The 0–0 Franck–Condon factor for ²⁰⁹Bi¹H⁻ → ²⁰⁹Bi¹H

In the photodetachment of ²⁰⁹Bi¹H⁻, each electronic state has a vibrational Hamiltonian H = −B d²/dρ² + V on ρ = r/rₑ > 0, where r is the bond length and z = 1 − 1/ρ. In cm⁻¹, for the reduced mass 1.003 u, without rotation or electron spin:

²⁰⁹Bi¹H⁻ (²Π): rₑ = 1.834 Å, B = 4.997, V = 136100z² − 82000z³ − 119000z⁴ − 72000z⁵ + 650000z⁶, fitted to CCSD(T)/def2-TZVPPD energies from 1.49 to 2.53 Å.
²⁰⁹Bi¹H (³Σ⁻): rₑ = 1.809 Å, B = 5.136, V = 155500z² − 74000z³ − 194000z⁴ − 183000z⁵ + 1000000z⁶, fitted to CCSD(T)/def2-TZVPP energies from 1.44 to 2.54 Å.

Outside those ranges each V is only made to keep a single well. These rounded numbers define the problem. Use energy bounds to enclose q, the squared overlap in r of the two exact ground states. All claims are about this model, not about experiment.

Bounds, including any figure marked "at least", are rounded outwards (lower ones down, upper ones up), with Eckart's ε − L and α rounded up, and β − L down. Percentages, ratios and ⟨V⟩ (as ε less the kinetic energy) come from the printed numbers, but ε − L for several functions does not.

If a trial state has energy ε, and L ≤ E₀ and ε < β ≤ E₁, then Eckart's inequality limits its angle α from the ground state: sin²α ≤ (ε − L)/(β − L), in radians. A better L is Temple's, ε − σ²/(β − ε), where σ² is the energy variance. Kratzer's potential D(z − η)² supplies a first L, and β, through its levels D(1 − η)²(1 − g/n²), with g = D/B and n = v + ½ + √(g + ¼).

For ²⁰⁹Bi¹H⁻, V ≥ 95300(z − 0.0003)² − 0.1 (g = 19071) gives L = 687, and V ≥ 95000z² gives β = 2034. The state ρ^164.46 exp(−163ρ) has kinetic energy 4.997·163²/327.92 = 404.871 and ⟨V⟩ ≈ 411.762, so ε ≤ 816.633. Then sin²α ≤ 130/1347, and α ≤ 0.316. Its energy variance is 1167, so Temple's bound is L = 815.674, which gives sin²α ≤ 0.959/1218 and α ≤ 0.0281. On a grid, uncertified, α = 0.0073.

For ²⁰⁹Bi¹H, V ≥ 107230z² (g = 20878) gives L = 739, and V ≥ 107000z² gives β = 2191. The state ρ^172.87 exp(−171.5ρ) has kinetic energy 5.136·171.5²/344.74 = 438.189 and ⟨V⟩ ≈ 446.565, so ε ≤ 884.754. Then sin²α ≤ 146/1452, and α ≤ 0.323. Its energy variance is 872.8, so Temple's bound is L = 884.085, which gives sin²α ≤ 0.669/1306 and α ≤ 0.0227. On a grid, uncertified, α = 0.0059.

In r the trial states decay as exp(−88.87677r) and exp(−94.80376r), and peak at 1.8504 and 1.8235 Å. With I(n, k) = Γ(n)/kⁿ their overlap is

I(338.33, 183.68053)/√(I(329.92, 177.75354)·I(346.74, 189.60752)) ≈ 0.99059 ≈ cos 0.13728.

Angles between states obey the triangle inequality, so with Temple's bounds the exact states are 0.13728 ± 0.0508 apart, and 0.965 ≤ q ≤ 0.993. The table's later rows mix in neighbouring powers of ρ, equally on both sides, and θ is the angle between the two trial states.

functions | L from | ε − L of ²⁰⁹Bi¹H⁻ | α of ²⁰⁹Bi¹H⁻ | ε − L of ²⁰⁹Bi¹H | α of ²⁰⁹Bi¹H | θ | q | width/0.981419 | time
1 | Kratzer | 130 | 0.316 | 146 | 0.323 | 0.1373 | [0.50, 1.00] | 51% | –
1 | Temple | 0.959 | 0.0281 | 0.669 | 0.0227 | 0.13728 | [0.965, 0.993] | 2.9% | 5 ms
3 | Temple | 0.962 | 0.0282 | 0.664 | 0.0226 | 0.13740 | [0.964, 0.993] | 3.0% | 8 ms
5 | Temple | 0.000623 | 0.000716 | 0.00167 | 0.00114 | 0.136783 | [0.9809, 0.9820] | 0.11% | 10 ms
7 | Temple | 0.000145 | 0.000346 | 0.000158 | 0.000348 | 0.1367796 | [0.98121, 0.98160] | 0.040% | 20 ms
9 | Temple | 3.91×10⁻⁷ | 1.80×10⁻⁵ | 6.89×10⁻⁷ | 2.30×10⁻⁵ | 0.13677942 | [0.981396, 0.981419] | 0.0023% | 30 ms

Three functions gain almost nothing over one. From 1 to 9 functions the sum of Temple's two gaps shrinks 1500000-fold, but that of the angles, which go as their square roots, only 1200-fold. In the last row ²⁰⁹Bi¹H contributes 56% of the total. Harmonic states exp(−a(r − rₑ)²/2), with a₁ = 49.0654 and a₂ = 53.1711 Å⁻² and centres 0.025 Å apart, would give q = [2√(a₁a₂)/(a₁ + a₂)]·exp(−0.025²a₁a₂/(a₁ + a₂)) ≈ 0.98338, too high by at least 0.0019. Since q > ½, no other level of ²⁰⁹Bi¹H can take a larger share than v = 0. The nine functions put the zero-point energies in [816.39021, 816.39022] and [884.58273, 884.58274], so it changes by an amount in [68.19251, 68.19253] cm⁻¹.

Gaps and ratios use the printed bounds unless stated. Intermediate decimals and uncertified values are each rounded from full precision.